An expectation value from energy bounds for a quadratic-plus-quartic potential in three dimensions

(a) A particle in three dimensions has H = −∇² + V with V = r⁴/4 − 2r² (ħ²/2m = 1). E₀ is its lowest energy. Enclose ⟨r⟩₀, the average in the eigenstate of energy E₀.
(b) As in (a), with V = 4r⁴ − 2r².
(c) As in (a), with V = 9r⁴ − 2r².

Bounds are rounded outwards (lower ones down, upper ones up). Gaps and percentages come from the rounded numbers as printed.

(a) The ground state has no node, so work among radial states. Here ∇²ψ = ψ″ + 2ψ′/r, with weight r².

If H + λO ≥ e, then E₀ + λ⟨O⟩₀ ≥ e. With an upper bound on E₀, each sign of λ bounds ⟨O⟩₀ from one side. Here O = r. Take ψ = φ = r² e^(−r²/2), so that ψ′/φ = 2/r − r. Averaging over the normalized φ², ⟨rⁿ⁺²⟩/⟨rⁿ⟩ = (n + 7)/2, so ⟨1/r²⟩ = 2/5, ⟨r²⟩ = 7/2 and ⟨r⁴⟩ = 63/4. Then
  kinetic = ⟨r² − 4 + 4/r²⟩ = 7/2 − 4 + 8/5 = 11/10
  potential = ⟨r⁴/4 − 2r²⟩ = 63/16 − 7 = −49/16
and E₀ ≤ 11/10 − 49/16 = −157/80 < −1.962.

For real W(r), integrating ‖ψ′ + Wψ‖² by parts gives H = A†A + U, with A = d/dr + W and U = V + div W − W², where div W = W′ + 2W/r (it is enough to treat ψ that vanish near r = 0). As A†A ≥ 0, H ≥ inf U, and a number lies under U if the difference can be written with no negative term.

With λ = 3, V becomes r⁴/4 − 2r² + 3r. For W = 11r²/40 + 21/80,
  div W = 11r/10 + 21/(40r) and W² = 121r⁴/1600 + 231r²/1600 + 441/6400
  U = 279r⁴/1600 − 3431r²/1600 + 41r/10 − 441/6400 + 21/(40r)
  r(U − 49/20) = 279r⁵/1600 − 3431r³/1600 + 41r²/10 − 16121r/6400 + 21/40 = (r − 5/3)²[(r − 1/2)²(279r/1600 + 45833/64000) + (2527/64000)(r − 9/38)²] + 311r/57600 + 31/1440 ≥ 0
so H + 3O ≥ 49/20 = 2.45. Hence ⟨O⟩₀ ≥ (49/20 + 1.9625)/3 = 353/240 > 1.470.

With λ = −1, V becomes r⁴/4 − 2r² − r. For W = r²/2 − 2 + 1/r,
  div W = 2r − 4/r + 1/r² and W² = r⁴/4 − 2r² + r + 4 − 4/r + 1/r²
  U = −4
so H − O ≥ −4. Hence ⟨O⟩₀ ≤ (−4 + 1.9625)/(−1) = 163/80 < 2.038.

So 1.470 ≤ ⟨r⟩₀ ≤ 2.038, a gap of 110% of the observable's standard deviation (0.518). Numerically (uncertified) ⟨r⟩₀ ≈ 1.8118. On the same scale the lower bound misses it by 66%, and the upper by 44%.

(b) Take ψ = (1 + r²)φ with φ = e^(−7r²/4), so that ψ′/φ = −7r³/2 − 3r/2. Averaging over the normalized φ², ⟨rⁿ⁺²⟩/⟨rⁿ⟩ = (n + 3)/7, so ⟨r²⟩ = 3/7, ⟨r⁴⟩ = 15/49, ⟨r⁶⟩ = 15/49 and ⟨r⁸⟩ = 135/343. Then
  norm = ⟨r⁴ + 2r² + 1⟩ = 15/49 + 6/7 + 1 = 106/49
  kinetic = ⟨49r⁶/4 + 21r⁴/2 + 9r²/4⟩ = 15/4 + 45/14 + 27/28 = 111/14
  potential = ⟨4r⁸ + 6r⁶ − 2r²⟩ = 540/343 + 90/49 − 6/7 = 876/343
and E₀ ≤ (111/14 + 876/343)/(106/49) = 7191/1484 < 4.846. That decimal is used below.

With λ = 3, V becomes 4r⁴ − 2r² + 3r. For W = 4r²/3 + r + 1/3,
  div W = 16r/3 + 3 + 2/(3r) and W² = 16r⁴/9 + 8r³/3 + 17r²/9 + 2r/3 + 1/9
  U = 20r⁴/9 − 8r³/3 − 35r²/9 + 23r/3 + 26/9 + 2/(3r)
  r(U − 247/36) = 20r⁵/9 − 8r⁴/3 − 35r³/9 + 23r²/3 − 143r/36 + 2/3 = (r − 1)²[(20/9)r(r − 1/3)² + (88/27)(r − 227/528)² + 149/85536] + (25/144)(r − 3/5)² ≥ 0
so H + 3O ≥ 247/36 > 6.861. Hence ⟨O⟩₀ ≥ (247/36 − 4.846)/3 = 2267/3375 > 0.671.

With λ = −3, V becomes 4r⁴ − 2r² − 3r. For W = 19r²/10 + 19/80,
  div W = 38r/5 + 19/(40r) and W² = 361r⁴/100 + 361r²/400 + 361/6400
  U = 39r⁴/100 − 1161r²/400 + 23r/5 − 361/6400 + 19/(40r)
  r(U − 311/125) = 39r⁵/100 − 1161r³/400 + 23r²/5 − 81421r/32000 + 19/40 = (r − 6/5)²[(r − 1/2)²(39r/100 + 4121/3125) + 91r²/12500 + 11r/3125] + 251r/800000 + 163/625000 ≥ 0
so H − 3O ≥ 311/125 = 2.488. Hence ⟨O⟩₀ ≤ (311/125 − 4.846)/(−3) = 393/500 = 0.786.

So 0.671 ≤ ⟨r⟩₀ ≤ 0.786, a gap of 40% of the observable's standard deviation (0.288). Numerically (uncertified) ⟨r⟩₀ ≈ 0.7415. On the same scale the lower bound misses it by 24%, and the upper by 15%.

(c) Take ψ = (1 + 5r²/3)φ with φ = e^(−5r²/2), so that ψ′/φ = −25r³/3 − 5r/3. Averaging over the normalized φ², ⟨rⁿ⁺²⟩/⟨rⁿ⟩ = (n + 3)/10, so ⟨r²⟩ = 3/10, ⟨r⁴⟩ = 3/20, ⟨r⁶⟩ = 21/200 and ⟨r⁸⟩ = 189/2000. Then
  norm = ⟨25r⁴/9 + 10r²/3 + 1⟩ = 5/12 + 1 + 1 = 29/12
  kinetic = ⟨625r⁶/9 + 250r⁴/9 + 25r²/9⟩ = 175/24 + 25/6 + 5/6 = 295/24
  potential = ⟨25r⁸ + 220r⁶/9 + 7r⁴/3 − 2r²⟩ = 189/80 + 77/30 + 7/20 − 3/5 = 1123/240
and E₀ ≤ (295/24 + 1123/240)/(29/12) = 4073/580 < 7.023. That decimal is used below.

With λ = 4, V becomes 9r⁴ − 2r² + 4r. For W = 17r²/6 + 1,
  div W = 34r/3 + 2/r and W² = 289r⁴/36 + 17r²/3 + 1
  U = 35r⁴/36 − 23r²/3 + 46r/3 − 1 + 2/r
  r(U − 35/4) = 35r⁵/36 − 23r³/3 + 46r²/3 − 39r/4 + 2 = (r − 1/2)²[(r − 3/2)²(35r/36 + 32/9) + r²/3 + 71r/48] + r³/16 + 13r²/144 ≥ 0
so H + 4O ≥ 35/4 = 8.75. Hence ⟨O⟩₀ ≥ (35/4 − 7.023)/4 = 1727/4000 > 0.431.

With λ = −4, V becomes 9r⁴ − 2r² − 4r. For W = 13r²/5 + 7r/15 + 7/30,
  div W = 52r/5 + 7/5 + 7/(15r) and W² = 169r⁴/25 + 182r³/75 + 322r²/225 + 49r/225 + 49/900
  U = 56r⁴/25 − 182r³/75 − 772r²/225 + 1391r/225 + 1211/900 + 7/(15r)
  r(U − 433/100) = 56r⁵/25 − 182r⁴/75 − 772r³/225 + 1391r²/225 − 1343r/450 + 7/15 = (r − 5/12)²[(r − 7/8)²(56r/25 + 10079/3500) + (1681/3500)(r − 329/328)²] + r³/750 + 163r²/9000 ≥ 0
so H − 4O ≥ 433/100 = 4.33. Hence ⟨O⟩₀ ≤ (433/100 − 7.023)/(−4) = 2693/4000 < 0.674.

So 0.431 ≤ ⟨r⟩₀ ≤ 0.674, a gap of 98% of the observable's standard deviation (0.247). Numerically (uncertified) ⟨r⟩₀ ≈ 0.6321. On the same scale the lower bound misses it by 81%, and the upper by 17%.